Carrying a lower bound's operators from one molecule to another: 5 electrons in 4 orbitals of CH₂=CHCH₂···Cl···SiH₃ with Cl 2.01 Å from C2 and 2.82 Å from Si

The reacting complex CH₂=CHCH₂···Cl···SiH₃, with Cl 2.01 Å from C2 and 2.82 Å from Si, in a straight line. We keep 5 electrons in 4 localized ROHF/6-31G orbitals of the doublet, and freeze the other 52. Filled in the mean field: 1 = s(Cl), 2 = σ(Cl–C2). Half filled: 3 = sp(Si). Empty: 4 = σ*(Cl–C2).

Let a_p and b_p remove an up and a down electron from orbital p, and E_pq = a_p†a_q + b_p†b_q. Then H = Σ h_pq E_pq + ½ Σ (pq|rs) (E_pq E_rs − δ_qr E_ps) is defined by these rounded integrals, with h_pq = h_qp and (pq|rs) = (qp|rs) = (rs|pq). Any others are set to zero. That can drop small repulsion integrals, apart from their mean field, which we add to h. With that and the rounding, this H is only a model of the active space. Energies are in millihartree.
h11 = −2621, h22 = −2098, h33 = −1167, h44 = −1433, h12 = −182, h13 = 93, h14 = −9, h23 = 3, h24 = −278, h34 = 92
(11|11) = 594, (11|22) = 422, (11|33) = 250, (11|44) = 361, (22|22) = 502, (22|33) = 205, (22|44) = 454, (33|33) = 368, (33|44) = 200, (44|44) = 485
(12|12) = 56, (13|13) = 11, (14|14) = 41, (23|23) = 19, (24|24) = 122, (34|34) = 34
(11|12) = −21, (11|13) = −44, (11|14) = −34, (11|23) = −4, (11|24) = 130, (11|34) = −5, (22|12) = 53, (22|13) = −29, (22|14) = 34, (22|23) = 35, (22|24) = 30, (22|34) = −54, (33|12) = −27, (33|13) = 20, (33|14) = −18, (33|23) = −36, (33|24) = 23, (33|34) = 47, (44|12) = 32, (44|13) = −25, (44|14) = 25, (44|23) = 46, (44|24) = −43, (44|34) = −70
(12|13) = −5, (12|14) = 47, (12|23) = 10, (12|24) = 3, (12|34) = −16, (13|23) = −7, (13|24) = −11, (13|34) = 8, (14|23) = 8, (14|24) = −8, (14|34) = −13, (23|24) = −27, (23|34) = −23, (24|34) = 32

E₀ is the lowest energy of this finite-basis H for 5 electrons with total spin 1/2. ⟨H⟩ is linear in the moments γ_pq = ⟨E_pq⟩ and Γ(pq|rs) = ⟨E_pq E_rs⟩ − δ_qr γ_ps, the spin-free one- and two-electron reduced density matrices (RDMs). As H is real, we can take the state to be real, with γ_pq = γ_qp and Γ(pq|rs) = Γ(rs|pq) = Γ(qp|sr). Minimizing ⟨H⟩ over all values of the moments that meet a chosen set of necessary conditions is a semidefinite program, and gives a lower bound (the variational 2-RDM method, or bootstrap).

Our operators are the excitations E_pq, the triplet excitations M_pq = √6 b_p†a_q, the singlet pairs S_pq = b_q a_p + b_p a_q, the triplet pairs T_pq = √6 a_q a_p, the hole pairs S† and T†, and c_p = √2 a_p and c†. The square roots only clear fractions. Averaging a state over all directions of its spin leaves γ and Γ unchanged, so we always do so, for trial states too. Then γ and Γ determine the averages of our operators' products, through ⟨a_p†a_q⟩ = γ_pq/2, ⟨a_p†b_r†b_s a_q⟩ = [2Γ(pq|rs) + Γ(ps|rq)]/6 and ⟨a_p†a_r†a_s a_q⟩ = [Γ(pq|rs) − Γ(ps|rq)]/6, and the same with a and b exchanged.

The N-representability conditions that we impose are:
- Sum rules, two for the number of electrons and one for the total spin: Σ γ_pp = 5, Σ_r Γ(pq|rr) = 4γ_pq and Σ Γ(pq|qp) = −4.
- The square O†O has ⟨O†O⟩ ≥ 0 for every real combination O of the operators in a chosen basis, so that their moment matrix ⟨A†B⟩ is positive semidefinite. It has a block for each type of operator, and the constant 1 counts as type E. Complete blocks give the P (S, T), Q (S†, T†) and G (E, M) conditions.

For a cubic operator O, the three-body terms cancel in the anticommutator {O†, O} = O†O + OO†, which we take as its square. So ⟨{O†, O}⟩ ≥ 0 is one more condition on the same moments (Erdahl). Cubic operators in the basis get blocks of their own, with entries ⟨{A†, B}⟩. The blocks Ec and Ma hold the products E_pq c_r (spin 1/2) and M_pq a_r (spin 3/2), and if complete they give the T2 condition. Sc and Ta hold S_pq c_r (spin 1/2) and T_pq a_r (spin 3/2), and give T1. Not all are independent, as S_pq c_r + S_qr c_p + S_rp c_q = 0.

This H is small enough to diagonalize, so we do that first. To make a trial state, we take the main kets of the exact lowest state, and optimize and round their amplitudes. This trial state, which we don't normalize, gives an upper bound. In its kets, pq creates the singlet pair a_p†b_q† + a_q†b_p†, pp creates a_p†b_p†, and a lone p creates a_p†.
ψ = 500|11 22 3⟩ − 62|11 44 3⟩ + 32|11 23 4⟩ + 23|11 44 2⟩ − 16|11 22 4⟩ − 16|11 33 4⟩ − 11|12 44 3⟩ − 10|13 22 4⟩ − 9|22 44 3⟩ + 7|11 24 3⟩ − 6|22 44 1⟩ + 5|14 33 2⟩ + 4|11 33 2⟩ − |23 44 1⟩ − |24 33 1⟩ − |33 44 1⟩
Its energy is U ≈ −7074.519, and its correlation energy, counted from its first ket, is 22. The orbitals hold 2.00, 1.96, 1.00 and 0.05 electrons, each rounded separately. By the gap we mean U minus the lower bound, and by a gain or loss a rise or fall of the lower bound. We also use E₀ to judge our progress and decide when to stop.

We start with every linear and quadratic operator in the basis. The bound is then −7075.262.

At each step we look for single operators or small groups that would rule out the current minimizer, and shortlist them, mainly by cheap estimates that use ψ. We try each candidate by solving again, and keep the one that raises the bound most per operator. Those that we show or work through are picked afterwards: the winner, and a sample that favours large gains and violations. Choices are made before rounding, and ties or very near ties are broken arbitrarily. Gains, losses and computed bounds follow from the rounded gaps, so a very small gain or loss shows as zero. Moments, matrix entries, weights and other diagnostics are each rounded from unrounded values, so they can disagree in the last digits, or show as zero when small. Numbers are computed in floating point unless they are called proved. Proved bounds are rounded outwards, and the windows between them come from the printed numbers, as do percentages. By the minimizer we mean the optimal moments, taken near their analytic centre if they aren't unique.

In tables, O combines the new operators, and perhaps some already in the basis, so that its square has a negative average at the minimizer.

Steps 1 to 3, showing only what we keep:
step | gap | add | O | ⟨{O†, O}⟩ | in ψ | gain
1 | 0.743 | S22c3, S23c4, S34c2, S44c3 | S34c2 − 0.7 S23c4 + 0.1 S22c3 − 0.1 S44c3 | −0.028 | 0.013 | 0.248
2 | 0.495 | S13c2 | S34c2 − 0.6 S23c4 + 0.07 S22c3 − 0.07 S44c3 + 0.04 S13c2 | −0.0026 | 0.0033 | 0.049
3 | 0.446 | S33c4 | S33c4 + 0.8 S23c4 + 0.1 S44c3 | −0.0073 | 0.0036 | 0.046

With 6 operators added, the gap is 0.400. We stop here, because the gap is small enough. Complete blocks would leave 0.015. We try removing each cubic operator in turn, but drop none.

The dual solution is a certificate: it writes ⟨H⟩ as the bound plus nonnegative terms, such as weighted squares. A term's slack is its value in ψ, so the slacks add up to the gap and show where the bound, or ψ, falls short. In a tight certificate, an operator's square can therefore have a large weight only if the operator nearly annihilates ψ. A certificate's split into squares isn't unique, so squares that we quote in different places can come from different splits.

The sum-of-squares certificate for the conditions that we chose, rounded to rational numbers and verified in exact arithmetic, proves E₀ ≥ −7074.920. These are some of its main squares:
weight | operator | slack
193 | E24 − 0.52 E12 − 0.32 E22 + 0.82 + … | 0.057
59 | S44 − 0.44 S24 − 0.2 S34 + 0.12 S22 + … | 0.022
30 | S34c2 − 0.47 S23c4 + 0.06 S22c3 − 0.06 S44c3 + … | 0.072
11 | S23c4 + 0.82 S33c4 + 0.08 S44c3 − 0.03 S13c2 + … | 0.015
To see why S44 and S22 go together, note that S44|11 44 3⟩ = S22|11 22 3⟩. These kets have amplitudes −62 and 500 in ψ, so they cancel in S44 + 0.12 S22. Its square averages to 0.014 in ψ, against 0.073 for S44 alone.
Note that S34c2|11 23 4⟩ = −0.5 S22c3|11 22 3⟩ and S34c2|11 24 3⟩ = −0.5 S22c3|11 22 3⟩. In ψ, |11 23 4⟩, |11 24 3⟩ and |11 22 3⟩ have amplitudes 32, 7 and 500, so they cancel in S34c2 + 0.039 S22c3. Its square averages to 0.0069 in ψ, against 0.014 for S34c2 alone.
Since S23c4 takes an electron from the nearly empty σ*(Cl–C2), and its adjoint puts an electron into the nearly full σ(Cl–C2), both nearly annihilate ψ, and its square averages to only 0.028 there.

With the trial state, we have proved −7074.920 ≤ E₀ ≤ −7074.518, a window of 0.402, or 1.8% of ψ's correlation energy. Our earlier diagonalization gave E₀ ≈ −7074.533, so the lower bound is off by 0.387 and the upper by 0.015.

The next molecule: The reacting complex H₃C···CH₃···NHCH₃, with C1 1.93 Å from C5 and 1.88 Å from N, in a straight line. We keep 5 electrons in 4 localized ROHF/6-31G* orbitals of the doublet, and freeze the other 30. Filled in the mean field: 1 = sp(N), 2 = σ(C1–C5). Half filled: 3 = sp(C5) + p(N). Empty: 4 = σ*(C1–C5). We choose molecules whose active orbitals, when localized, have the same pattern of σ and π bonds, if any. We number each one's orbitals to match the last as well as we can, by their integrals and mean-field density, and carry each operator over by those numbers. H now has these integrals:
h11 = −2304, h22 = −1661, h33 = −1878, h44 = −1230, h12 = 111, h13 = −40, h14 = −93, h23 = 230, h24 = −100, h34 = −127
(11|11) = 755, (11|22) = 237, (11|33) = 535, (11|44) = 277, (22|22) = 494, (22|33) = 275, (22|44) = 481, (33|33) = 530, (33|44) = 302, (44|44) = 526
(12|12) = 11, (13|13) = 63, (14|14) = 18, (23|23) = 66, (24|24) = 129, (34|34) = 48
(11|12) = −21, (11|13) = −15, (11|14) = 73, (11|23) = −112, (11|24) = 26, (11|34) = 98, (22|12) = 3, (22|13) = 31, (22|14) = −20, (22|23) = 69, (22|24) = 5, (22|34) = −47, (33|12) = −17, (33|13) = 6, (33|14) = 42, (33|23) = −94, (33|24) = 11, (33|34) = 85, (44|12) = −7, (44|13) = 36, (44|14) = −16, (44|23) = 45, (44|24) = 52, (44|34) = −31
(12|13) = −20, (12|14) = −6, (12|23) = 13, (12|24) = −18, (12|34) = −11, (13|14) = 9, (13|23) = 2, (13|24) = 4, (14|23) = −22, (14|34) = 21, (23|24) = −34, (23|34) = −52, (24|34) = 31

As before, we first diagonalize H and make a trial state:
ψ = 1000|11 22 3⟩ − 134|11 34 2⟩ − 127|11 44 3⟩ + 83|11 33 2⟩ − 53|11 24 3⟩ − 45|11 22 4⟩ − 43|11 33 4⟩ − 41|14 33 2⟩ + 35|11 44 2⟩ + 33|22 33 1⟩ + 13|13 22 4⟩ + 12|22 44 1⟩ − 9|22 44 3⟩ − 9|33 44 1⟩ − 8|24 33 1⟩ + 5|12 44 3⟩ + 5|22 33 4⟩ − 4|33 44 2⟩
Its energy is U ≈ −6173.649, and its correlation energy, counted from its first ket, is 32. The orbitals hold 2.00, 1.93, 1.01 and 0.07 electrons, each rounded separately.

With the same 6 cubic operators, the bound is −6174.681 and the gap is 1.032. This is what removing some of them would lose, for the last H and for this one:
operator | loss before | loss now
S13c2 | 0.075 | 0.025
S22c3 | 0.207 | 0.313
S23c4 | 0.211 | 0.113
S33c4 | 0.046 | 0.032
S34c2 | 0.326 | 0.180
S44c3 | 0.300 | 0.319

If a square averages to −v at the minimizer, forcing it up to zero should raise the bound by about kv²/2, where k is its stiffness. A new operator often gains more than that, since it allows other squares too. One extra solve gives the stiffness of every square: 1/k = gᵀ(∇²Φ)⁻¹g, where g is the gradient of that average with respect to the independent moments, and Φ = −μ Σ log det is the interior-point solver's barrier, summed over the blocks and scalar inequalities, at the central path's point with μ = gap/200.

Step 1. The gap is 1.032. We try 22 candidates, and show 10.
Slack in each block or other part of the certificate, leaving out any that rounds to zero: E 0.43, M 0.15, S 0.05, S† 0.19, T† 0.02, Sc 0.19.
add | lowest eigenvector of the enlarged matrix | eigenvalue −v | eigenvector's square in ψ | k | kv²/2 | gain
S12c3 | 0.7 S33c4 + 0.7 S23c4 + 0.09 S44c3 + 0.05 S12c3 + … | −0.0011 | 0.0022 | 9700 | 0.006 | 0.011
S13c4 | 0.7 S23c4 + 0.5 S33c4 − 0.4 S34c2 + 0.2 S13c4 + … | −0.0021 | 0.0033 | 10000 | 0.022 | 0.044
S22c1 | 0.8 S23c4 − 0.6 S34c2 + 0.2 S33c4 − 0.03 S22c1 + … | −0.0055 | 0.00093 | 37000 | 0.56 | 0.218
S22c1, S44c2 | 0.6 S23c4 − 0.6 S34c2 + 0.5 S44c2 + 0.2 S33c4 + … | −0.0084 | 0.0013 | 6600 | 0.23 | 0.298
S23c1 | 0.7 S33c4 + 0.7 S23c4 + 0.09 S44c3 − 0.06 S23c1 + … | −0.0011 | 0.0022 | 9600 | 0.006 | 0.011
S24c1 | 0.7 S34c2 − 0.5 S23c4 + 0.5 S24c1 + 0.1 S22c3 + … | −0.0016 | 0.0031 | 17000 | 0.022 | 0.032
S33c2 | 0.7 S23c4 − 0.7 S34c2 + 0.2 S33c4 − 0.2 S33c2 + … | −0.00063 | 0.0056 | 20000 | 0.004 | 0.009
S44c1 | 0.8 S23c4 − 0.6 S34c2 + 0.2 S33c4 + 0.2 S44c1 + … | −0.0048 | 0.00085 | 39000 | 0.45 | 0.183
T12a4, T13a4, T23a4 | 0.9 T23a4 − 0.4 T12a4 − 0.08 T13a4 | −0.0012 | 0.00055 | 10000 | 0.007 | 0.012
T12a4, T23a4 | 0.9 T23a4 − 0.3 T12a4 | −0.00093 | 0.00067 | 10000 | 0.004 | 0.007
We keep S22c1, which takes three electrons from sp(N) and σ(C1–C5). The new certificate has S22c1 in the square of S23c4 − 0.92 S34c2 + 0.22 S33c4 − 0.04 S22c1 + …, with weight 24, and its cross terms with S22c1 supply −6.7 of the coefficient −44 of Γ(14|23) in ⟨H⟩.

Step 2. The gap is 0.814. We try 20 candidates.
As a check, we then solve for each operator not yet in block Sc, with these gains: S11c2 → 0.005; S11c3 → 0.001; S11c4 → 0.001; S12c3 → 0.008; S12c4 → 0.039; S13c4 → 0.023; S14c2 → 0.046; S14c3 → 0.006; S22c4 → 0.050; S23c1 → 0.008; S24c1 → 0.001; S24c3 → 0.000; S33c1 → 0.001; S33c2 → 0.008; S34c1 → 0.011; S44c1 → 0.002; S44c2 → 0.080.
The best of these is also the best of our candidates. We keep S44c2, which takes three electrons from σ(C1–C5) and σ*(C1–C5). Since S44c2 takes an electron from the nearly empty σ*(C1–C5), and its adjoint puts an electron into the nearly full σ(C1–C5), both nearly annihilate ψ, and its square averages to only 0.033 there. The new certificate has S44c2 in the square of S23c4 + 0.99 S44c2 − 0.43 S34c2 + 0.34 S33c4 + …, with weight 14, and its cross terms with S44c2 supply −78 of the coefficient −94 of Γ(22|34) in ⟨H⟩.

With 2 operators added, the gap is 0.734. We stop here, because the gap is small enough. Complete blocks would leave 0.035. We try removing each cubic operator in turn, but drop none.

The sum-of-squares certificate for the conditions that we chose, rounded to rational numbers and verified in exact arithmetic, proves E₀ ≥ −6174.383. These are some of its main squares:
weight | operator | slack
205 | E24 + 0.15 E34 − 0.15 E22 + 0.31 + … | 0.08
117 | E22 + 0.97 E44 + 0.54 E23 − 1.72 + … | 0.17
28 | S34c2 − 0.79 S23c4 − 0.21 S44c2 + 0.17 S22c3 + … | 0.05
12 | S44c2 + 0.73 S23c4 + 0.31 S33c4 − 0.09 S22c3 + … | 0.03
Note that S23c4|11 34 2⟩ = −0.5 S22c3|11 22 3⟩ and S23c4|11 24 3⟩ = −0.5 S22c3|11 22 3⟩. In ψ, |11 34 2⟩, |11 24 3⟩ and |11 22 3⟩ have amplitudes −134, −53 and 1000, so they cancel in S23c4 − 0.093 S22c3. Its square averages to 0.029 in ψ, against 0.069 for S23c4 alone.

With the trial state, we have proved −6174.383 ≤ E₀ ≤ −6173.648, a window of 0.735, or 2.3% of ψ's correlation energy. Our earlier diagonalization gave E₀ ≈ −6173.667, so the lower bound is off by 0.716 and the upper by 0.019.

The next molecule: HNO₃⁺, the radical cation of peroxynitrous acid (SMILES OON=O, with its heavy atoms numbered from the left), with its N–O4 bond stretched from 1.14 to 1.50 Å. It lies in the xy plane. We keep 5 electrons in 4 localized ROHF/6-31G* orbitals of the doublet, and freeze the other 26. Filled in the mean field: 1 = pz(O4), 2 = σ(N–O4). Half filled: 3 = p(O4). Empty: 4 = σ*(N–O4). H now has these integrals:
h11 = −3434, h22 = −3554, h33 = −3449, h44 = −2970, h23 = 22, h24 = 445, h34 = 54
(11|11) = 769, (11|22) = 553, (11|33) = 714, (11|44) = 604, (22|22) = 731, (22|33) = 554, (22|44) = 675, (33|33) = 816, (33|44) = 616, (44|44) = 688
(12|12) = 31, (13|13) = 38, (14|14) = 29, (23|23) = 24, (24|24) = 210, (34|34) = 33
(11|23) = −8, (11|24) = −165, (11|34) = −21, (22|23) = 5, (22|24) = 28, (33|23) = −10, (33|24) = −177, (33|34) = −26, (44|23) = 6, (44|24) = −34, (44|34) = −10
(12|14) = −22, (13|14) = −2, (23|24) = 13, (23|34) = −23, (24|34) = 16

As before, we first diagonalize H and make a trial state:
ψ = 500|11 22 3⟩ − 72|11 44 3⟩ + 23|11 23 4⟩ − 15|22 44 3⟩ + 8|11 44 2⟩ + 7|11 24 3⟩ + 6|11 33 4⟩
Its energy is U ≈ −11333.957, and its correlation energy, counted from its first ket, is 33. The orbitals hold 2.00, 1.96, 1.00 and 0.05 electrons, each rounded separately.

With the same 8 cubic operators, the bound is −11335.112 and the gap is 1.155. This is what removing some of them would lose, for the last H and for this one:
operator | loss before | loss now
S13c2 | 0.094 | 0.000
S22c1 | 0.255 | 0.000
S22c3 | 0.573 | 0.216
S23c4 | 0.230 | 0.387
S33c4 | 0.034 | 0.002
S34c2 | 0.338 | 0.323
S44c2 | 0.080 | 0.001
S44c3 | 0.455 | 0.247

Step 1. The gap is 1.155. We try 22 candidates, and show 11.
Slack by part: E 0.30, M 0.35, S 0.09, S† 0.20, T† 0.13, Sc 0.09.
(a) The minimizer has Γ(14|14) = −0.10 (−0.06 in ψ; coefficient 29 in ⟨H⟩, counting every term with this moment) and γ44 = 0.0474 (0.0461 in ψ). For A = S44c2 and B = S11c2,
⟨{A†, A}⟩ = 8 − 4γ22 − 8γ44 + 4Γ(22|44) + 4Γ(44|44) = 0.010
⟨{A†, B}⟩ = 4Γ(14|14) = −0.38, ⟨{B†, B}⟩ = 8 − 8γ11 − 4γ22 + 4Γ(11|11) + 4Γ(11|22) = 7.76
So O = A + 0.05B has ⟨{O†, O}⟩ = −0.0086, against 0.0042 in ψ.
Adding S11c2 would give the enlarged matrix the lowest eigenvalue −0.012, whose eigenvector's square has stiffness 5100, which suggests a gain of 0.37. It gains 0.253.
(b) The minimizer has Γ(22|33) = 1.974 (1.956 in ψ). For A = M22a3,
⟨{A†, A}⟩ = 3γ22 − 3Γ(22|22) − Γ(22|33) − 2Γ(23|32) = −0.0021
So O = A has ⟨{O†, O}⟩ = −0.0021, against 0.0019 in ψ.
Adding M22a3 would give eigenvalue −0.0021 and stiffness 8800, so we expect 0.019. It gains 0.036.
Gains from other candidates: E12c4 and E21c4 → 0.287; E12c4, E41c2 and E42c1 → 0.324; M23a4, M42a4 and M43a4 → 0.286; M32a4 → 0.242; M43a4 → 0.046; S11c4 and S22c4 → 0.491; S12c4 → 0.153; S14c2 → 0.120; T23a4 → 0.004.
We keep S11c2, which takes three electrons from pz(O4) and σ(N–O4). Note that S44c2|22 44 3⟩ = S11c2|11 22 3⟩. These kets have amplitudes −15 and 500 in ψ, so they cancel in S44c2 + 0.03 S11c2. Its square averages to 0.0010 in ψ, against 0.0080 for S44c2 alone. The new certificate has S11c2 in the square of S44c2 + 0.33 S23c4 + 0.11 S34c2 + 0.04 S11c2 + …, with weight 33, and its cross terms with S11c2 supply 11 of the coefficient 29 of Γ(14|14) in ⟨H⟩.

Step 2. The gap is 0.902. We try 22 candidates, and show 7.
add | eigenvector | −v | in ψ | k | kv²/2 | gain
E41c4, E44c1 | 0.9 E41c4 + 0.4 E44c1 | −0.0040 | 0.0041 | 21000 | 0.17 | 0.126
M32a4 | M32a4 | −0.0049 | 0.0038 | 4200 | 0.050 | 0.065
M42a3, M43a4 | M43a4 − 0.04 M42a3 | −0.011 | 0.0027 | 6000 | 0.36 | 0.303
S11c4, S22c4 | 0.9 S22c4 − 0.2 S11c4 − 0.2 S34c2 − 0.2 S23c4 + … | −0.016 | 0.0015 | 5900 | 0.76 | 0.464
S12c4 | S12c4 + … | −0.0081 | 0.0036 | 6100 | 0.20 | 0.177
S24c1 | S24c1 + … | −0.0012 | 0.00050 | 20000 | 0.014 | 0.020
S33c2 | 0.9 S44c2 + 0.4 S33c2 − 0.3 S34c2 + 0.2 S23c4 + … | −0.010 | 0.0015 | 1800 | 0.090 | 0.127
We keep S11c4 and S22c4.

With 3 operators added, the gap is 0.438. We stop here, because the gap is small enough. Complete blocks would leave 0.050. We try removing each cubic operator in turn, and drop S13c2 and S22c1, which add little. The gap is then 0.438.

The sum-of-squares certificate for the conditions that we chose, rounded to rational numbers and verified in exact arithmetic, proves E₀ ≥ −11334.395. These are some of its main squares:
weight | operator | slack
203 | M24 − 0.14 M42 + 0.05 M33 − 0.04 M44 + … | 0.156
33 | S22c4 − 0.69 S44c2 − 0.34 S34c2 − 0.23 S11c4 + … | 0.048
16 | S34c2 − 0.43 S23c4 − 0.1 S33c4 + 0.05 S44c2 + … | 0.067
10 | S23c4 + 0.43 S44c2 + 0.11 S33c4 − 0.05 S22c3 + … | 0.025
Note that S23c4|11 23 4⟩ = S22c3|11 22 3⟩ and S23c4|11 24 3⟩ = −0.5 S22c3|11 22 3⟩. In ψ, |11 23 4⟩, |11 24 3⟩ and |11 22 3⟩ have amplitudes 23, 7 and 500, so they cancel in S23c4 − 0.039 S22c3. Its square averages to 0.0061 in ψ, against 0.014 for S23c4 alone.

With the trial state, we have proved −11334.395 ≤ E₀ ≤ −11333.957, a window of 0.438, or 1.3% of ψ's correlation energy. Our earlier diagonalization gave E₀ ≈ −11333.988, so the lower bound is off by 0.407 and the upper by 0.031.

Here is a summary, with the gap that each H has if we give it the final basis, or complete blocks:
molecule | gap at first | added | dropped | kept | gap then | with the final basis | with complete blocks
1 | 0.743 | 6 | 0 | 6 | 0.400 | 0.442 | 0.015
2 | 1.032 | 2 | 0 | 8 | 0.734 | 0.988 | 0.035
3 | 1.155 | 3 | 2 | 9 | 0.438 | 0.438 | 0.050